Ground-state positivity for a compass model on the complete bipartite graph of 2 + 4 sites

Each site has a spin ½ with Pauli matrices X, Y, Z, and a string is a product of these. Without a trial state, bound ⟨O⟩ from below in every ground state, for
  (a) H = −2Y₁Y₃ − 2Z₁Z₄ + Z₁Z₅ − X₁X₆ − Z₂Z₃ − X₂X₄ + X₂X₅ − Y₂Y₆
    O = Y₁Y₃
  (b) H = X₁X₃ + X₁X₄ + Y₁Y₅ + Z₁Z₆ + Z₂Z₃ + Y₂Y₄ + Z₂Z₅ + X₂X₆
    O = −Z₂Z₃
  (c) H = −2Z₁Z₃ − X₁X₄ − Z₁Z₅ − Y₁Y₆ − 2Y₂Y₃ − Z₂Z₄ − X₂X₅ − X₂X₆
    O = Z₁Z₅

Lower bounds are rounded down. Percentages come from the rounded numbers as printed.

(a) No operator A can lower a ground state's energy E₀, so ⟨A†[H, A]⟩ = ⟨A†(H − E₀)A⟩ ≥ 0. Write Re for the Hermitian part. Squares have nonnegative means in any state. A commutator with H has mean 0 in any eigenstate. Take
  A₁ = 10Z₃ + 4iY₁X₃ + Z₂
    [H, A₁] = −40iY₁X₃ − 16Z₃ + 8Y₁Z₂Y₃ − 16X₁X₃Z₄ + 8X₁X₃Z₅ + 8Z₁X₃X₆ + 2iY₂X₄ − 2iY₂X₅ − 2iX₂Y₆
    Re(A₁†[H, A₁]) = −320 + 472Y₁Y₃ + 64Z₁Z₄ − 32Z₁Z₅ + 32X₁X₆ + 16Z₂Z₃ + 2X₂X₄ − 2X₂X₅ + 2Y₂Y₆ − 16X₁Z₂X₃Z₄ + 8X₁Z₂X₃Z₅ + 8Z₁Z₂X₃X₆ + 8Y₁Y₂X₃X₄ − 8Y₁Y₂X₃X₅ − 8Y₁X₂X₃Y₆
  A₂ = 4 − 2Z₁Z₄ + Z₁Z₅ − X₁X₆ − 2iY₁Z₂X₃
    A₂†A₂ = 26 − 16Z₁Z₄ + 8Z₁Z₅ − 8X₁X₆ − 4Z₄Z₅ + 8X₁Z₂X₃Z₄ − 4X₁Z₂X₃Z₅ − 4Z₁Z₂X₃X₆
  i[H, Y₁Z₂X₃]/2 = −2Z₂Z₃ − 2X₁Z₂X₃Z₄ + X₁Z₂X₃Z₅ + Z₁Z₂X₃X₆ + Y₁Y₃ − Y₁Y₂X₃X₄ + Y₁Y₂X₃X₅ + Y₁X₂X₃Y₆, whose mean is 0
Let W = Re(A₁†[H, A₁]) + 4A₂†A₂ + 8(i[H, Y₁Z₂X₃]/2), and compare it with O term by term:
operator | coefficient in W | in 480·O
Y₁Y₃ | 472 + 8 = 480 | 480
Z₁Z₄ | 64 + 4·(−16) = 0 | 0
Z₁Z₅ | −32 + 4·8 = 0 | 0
X₁X₆ | 32 + 4·(−8) = 0 | 0
Z₂Z₃ | 16 + 8·(−2) = 0 | 0
X₂X₄ | 2 | 0
X₂X₅ | −2 | 0
Y₂Y₆ | 2 | 0
X₁Z₂X₃Z₄ | −16 + 4·8 + 8·(−2) = 0 | 0
X₁Z₂X₃Z₅ | 8 + 4·(−4) + 8 = 0 | 0
Z₁Z₂X₃X₆ | 8 + 4·(−4) + 8 = 0 | 0
Y₁Y₂X₃X₄ | 8 + 8·(−1) = 0 | 0
Y₁Y₂X₃X₅ | −8 + 8 = 0 | 0
Y₁X₂X₃Y₆ | −8 + 8 = 0 | 0
Z₄Z₅ | 4·(−4) = −16 | 0
1 | −320 + 4·26 = −216 | 0
So 480·O = W + 216 − 2X₂X₄ + 2X₂X₅ − 2Y₂Y₆ + 16Z₄Z₅. As ⟨W⟩ ≥ 0 and no string's mean exceeds 1 in size, ⟨O⟩ ≥ (216 − 2 − 2 − 2 − 16)/480 = 97/240 ≥ 0.4041.

Numerically (uncertified) the least mean is 0.601, of which the bound proves 67%.

(b) Take
  A₁ = 5X₃ − 2iZ₂Y₃
    [H, A₁] = 4X₁Z₂Z₃ + 10iZ₂Y₃ − 4X₃ + 4X₂Y₃Y₄ − 4Y₂Y₃X₆
    Re(A₁†[H, A₁]) = −40 − 8X₁X₃ − 58Z₂Z₃ − 8Y₂Y₄ − 8X₂X₆
  A₂ = 7X₂ − 3iY₂Z₃ + 5iZ₂Y₄ + 5X₆
    A₂†A₂ = 108 + 42Z₂Z₃ + 70Y₂Y₄ + 70X₂X₆
Let W = 9Re(A₁†[H, A₁]) + A₂†A₂:
operator | in W | in 480·O
Z₂Z₃ | 9·(−58) + 42 = −480 | −480
X₁X₃ | 9·(−8) = −72 | 0
Y₂Y₄ | 9·(−8) + 70 = −2 | 0
X₂X₆ | 9·(−8) + 70 = −2 | 0
1 | 9·(−40) + 108 = −252 | 0
So 480·O = W + 252 + 72X₁X₃ + 2Y₂Y₄ + 2X₂X₆. Thus ⟨O⟩ ≥ (252 − 72 − 2 − 2)/480 = 11/30 ≥ 0.3666.

Numerically the least mean is 0.606, of which the bound proves 60%.

(c) Take
  A₁ = 5X₅ + 2iZ₁Y₅
    [H, A₁] = −4Y₁X₄Y₅ − 10iZ₁Y₅ − 4X₅ + 4X₁Y₅Y₆ + 4Z₁X₂Z₅
    Re(A₁†[H, A₁]) = −40 + 8X₁X₄ + 58Z₁Z₅ + 8Y₁Y₆ + 8X₂X₅
  A₂ = 7Y₁ − 3iX₁Z₅ + 5iZ₁X₄ − 5Y₆
    A₂†A₂ = 108 − 42Z₁Z₅ − 70X₁X₄ − 70Y₁Y₆
Let W = 9Re(A₁†[H, A₁]) + A₂†A₂:
operator | in W | in 480·O
Z₁Z₅ | 9·58 − 42 = 480 | 480
X₁X₄ | 9·8 − 70 = 2 | 0
Y₁Y₆ | 9·8 − 70 = 2 | 0
X₂X₅ | 9·8 = 72 | 0
1 | 9·(−40) + 108 = −252 | 0
So 480·O = W + 252 − 2X₁X₄ − 2Y₁Y₆ − 72X₂X₅. Thus ⟨O⟩ ≥ (252 − 2 − 2 − 72)/480 = 11/30 ≥ 0.3666.

Numerically the least mean is 0.641, of which the bound proves 57%.